A trapped particle with a non-parabolic dispersion

(a) A particle on the line has the energy K + 4x², with ħ = 1 and K = 16p⁴ + 36p³ + 4p², where p is its momentum. Enclose its lowest level, written 4E₀.
(b) As in (a), with K = 16p⁴ + 36p³ + 8p².
(c) As in (a), with K = 16p⁴ + 36p³ + 36p².

Bounds are rounded outwards (lower ones down, upper ones up). Gaps and percentages come from the rounded numbers as printed.

(a) In momentum space the trap acts as the kinetic energy and K as the potential. Renaming p as x and dividing by 4 gives H = −d²/dx² + V. Here V = 4x⁴ + 9x³ + x².

For real W(x), integrating ‖ψ′ + Wψ‖² by parts gives H = A†A + U, with A = d/dx + W and U = V + W′ − W². As A†A ≥ 0, E₀ ≥ inf U, and a number lies under U if the difference can be written with no negative term.

With W = ax², U = (4 − a²)x⁴ + 9x³ + x² + 2ax, and inf U is largest near a = −0.234. For W = −x²/4,
  W′ = −x/2 and W² = x⁴/16
  U = 63x⁴/16 + 9x³ + x² − x/2
  U + 309/40 = 63x⁴/16 + 9x³ + x² − x/2 + 309/40 = (63/16)(x² + 8x/7 − 4/5)² + (151/70)(x + 469/302)² + 19/7550 ≥ 0
so E₀ ≥ −309/40 > −7.73.

With W = bx² + a, U = (4 − b²)x⁴ + 9x³ + (1 − 2ab)x² + 2bx − a², and inf U is largest near a = 2.21 and b = −1.02. For W = 11/5 − x²,
  W′ = −2x and W² = x⁴ − 22x²/5 + 121/25
  U = 3x⁴ + 9x³ + 27x²/5 − 2x − 121/25
  U + 31/6 = 3x⁴ + 9x³ + 27x²/5 − 2x + 49/150 = 3(x² + 3x/2 − 1/4)² + (3/20)(x + 5/6)² + 7/200 ≥ 0
so E₀ ≥ −31/6 > −5.17.

Upper bound. The mean energy of any trial state is at least E₀. Take ψ = φ = e^(−2(x + 3/2)²), so that ψ′/φ = −4x − 6. Averaging over the normalized φ², x is Gaussian with mean −3/2 and variance 1/8, so ⟨x⟩ = −3/2, ⟨x²⟩ = 19/8, ⟨x³⟩ = −63/16 and ⟨x⁴⟩ = 435/64. Then
  kinetic = ⟨16x² + 48x + 36⟩ = 38 − 72 + 36 = 2
  potential = ⟨4x⁴ + 9x³ + x²⟩ = 435/16 − 567/16 + 19/8 = −47/8
and E₀ ≤ 2 − 47/8 = −31/8 < −3.87.

So −5.17 ≤ E₀ ≤ −3.87, a gap of 32% of the zero-point energy (4.03). Numerically (uncertified) E₀ ≈ −4.060. On the same scale the lower bounds −7.73 and −5.17 miss it by 91% and 28%, and the upper by 4.7%.

(b) Here V = 4x⁴ + 9x³ + 2x².

With W = ax², U = (4 − a²)x⁴ + 9x³ + 2x² + 2ax, and inf U is largest near a = −0.274. For W = −x²/2,
  W′ = −x and W² = x⁴/4
  U = 15x⁴/4 + 9x³ + 2x² − x
  U + 45/8 = 15x⁴/4 + 9x³ + 2x² − x + 45/8 = (15/4)(x² + 6x/5 − 2/3)² + (8/5)(x + 25/16)² + 5/96 ≥ 0
so E₀ ≥ −45/8 > −5.63.

With W = bx² + a, U = (4 − b²)x⁴ + 9x³ + (2 − 2ab)x² + 2bx − a², and inf U is largest near a = 1.70 and b = −0.937. For W = 5/3 − x²,
  W′ = −2x and W² = x⁴ − 10x²/3 + 25/9
  U = 3x⁴ + 9x³ + 16x²/3 − 2x − 25/9
  U + 19/6 = 3x⁴ + 9x³ + 16x²/3 − 2x + 7/18 = 3(x² + 3x/2 − 1/4)² + (1/12)(x + 3/2)² + 1/72 ≥ 0
so E₀ ≥ −19/6 > −3.17.

With W = kx² + bx + a, U = (4 − k²)x⁴ + (9 − 2bk)x³ + (−2ak − b² + 2)x² + (2k − 2ab)x + b − a², and inf U is largest near a = 0.824, b = −1.71 and k = −1.70. For W = −5x²/3 − 5x/3 + 5/6,
  W′ = −10x/3 − 5/3 and W² = 25x⁴/9 + 50x³/9 − 25x/9 + 25/36
  U = 11x⁴/9 + 31x³/9 + 2x² − 5x/9 − 85/36
  U + 5/2 = 11x⁴/9 + 31x³/9 + 2x² − 5x/9 + 5/36 = (11/9)(x² + 31x/22 − 1/5)² + (41/660)(x + 44/41)² + 227/12300 ≥ 0
so E₀ ≥ −5/2 = −2.5.

Upper bound. Take ψ = φ = e^(−3(x + 4/3)²/2), so that ψ′/φ = −3x − 4. Averaging over the normalized φ², x is Gaussian with mean −4/3 and variance 1/6, so ⟨x⟩ = −4/3, ⟨x²⟩ = 35/18, ⟨x³⟩ = −82/27 and ⟨x⁴⟩ = 1627/324. Then
  kinetic = ⟨9x² + 24x + 16⟩ = 35/2 − 32 + 16 = 3/2
  potential = ⟨4x⁴ + 9x³ + 2x²⟩ = 1627/81 − 82/3 + 35/9 = −272/81
and E₀ ≤ 3/2 − 272/81 = −301/162 < −1.85.

So −2.50 ≤ E₀ ≤ −1.85, a gap of 18% of the zero-point energy (3.55). Numerically (uncertified) E₀ ≈ −2.081. On the same scale the lower bounds −5.63, −3.17 and −2.50 miss it by 100%, 31% and 12%, and the upper by 6.5%.

(c) Here V = 4x⁴ + 9x³ + 9x².

With W = ax, U = 4x⁴ + 9x³ + (9 − a²)x² + a, and inf U is largest near a = 1.98. For W = 2x,
  W′ = 2 and W² = 4x²
  U = 4x⁴ + 9x³ + 5x² + 2
  U − 15/8 = 4x⁴ + 9x³ + 5x² + 1/8 = 4(x² + 9x/8 − 1/80)² + (3/80)(x + 3/2)² + 1/25 ≥ 0
so E₀ ≥ 15/8 = 1.875.

With W = kx² + bx + a, U = (4 − k²)x⁴ + (9 − 2bk)x³ + (−2ak − b² + 9)x² + (2k − 2ab)x + b − a², and inf U is largest near a = 0.446, b = 2.85 and k = 1.05. For W = x² + 11x/4 + 5/12,
  W′ = 2x + 11/4 and W² = x⁴ + 11x³/2 + 403x²/48 + 55x/24 + 25/144
  U = 3x⁴ + 7x³/2 + 29x²/48 − 7x/24 + 371/144
  U − 51/20 = 3x⁴ + 7x³/2 + 29x²/48 − 7x/24 + 19/720 = 3(x² + 7x/12 − 1/12)² + x²/12 + 1/180 ≥ 0
so E₀ ≥ 51/20 = 2.55.

Upper bound. Take ψ = φ = e^(−3(x + 1/4)²/2), so that ψ′/φ = −3x − 3/4. Averaging over the normalized φ², x is Gaussian with mean −1/4 and variance 1/6, so ⟨x⟩ = −1/4, ⟨x²⟩ = 11/48, ⟨x³⟩ = −9/64 and ⟨x⁴⟩ = 115/768. Then
  kinetic = ⟨9x² + 9x/2 + 9/16⟩ = 33/16 − 9/8 + 9/16 = 3/2
  potential = ⟨4x⁴ + 9x³ + 9x²⟩ = 115/192 − 81/64 + 33/16 = 67/48
and E₀ ≤ 3/2 + 67/48 = 139/48 < 2.896.

A more flexible state does better. Take ψ = (1 − 3x/5)φ with φ = e^(−6x²/5), so that ψ′/φ = 36x²/25 − 12x/5 − 3/5. Averaging over the normalized φ², x is Gaussian with mean 0 and variance 5/24, so ⟨x⟩ = 0, ⟨x²⟩ = 5/24, ⟨x³⟩ = 0, ⟨x⁴⟩ = 25/192, ⟨x⁵⟩ = 0 and ⟨x⁶⟩ = 625/4608. Then
  norm = ⟨9x²/25 − 6x/5 + 1⟩ = 3/40 + 1 = 43/40
  kinetic = ⟨1296x⁴/625 − 864x³/125 + 504x²/125 + 72x/25 + 9/25⟩ = 27/100 + 21/25 + 9/25 = 147/100
  potential = ⟨36x⁶/25 − 39x⁵/25 − 89x⁴/25 − 9x³/5 + 9x²⟩ = 25/128 − 89/192 + 15/8 = 617/384
and E₀ ≤ (147/100 + 617/384)/(43/40) = 29537/10320 < 2.863.

So 2.550 ≤ E₀ ≤ 2.863, a gap of 11% of the zero-point energy. Numerically (uncertified) E₀ ≈ 2.8311. On the same scale the lower bounds 1.875 and 2.550 miss it by 34% and 9.9%, and the upper bounds 2.896 and 2.863 by 2.3% and 1.1%.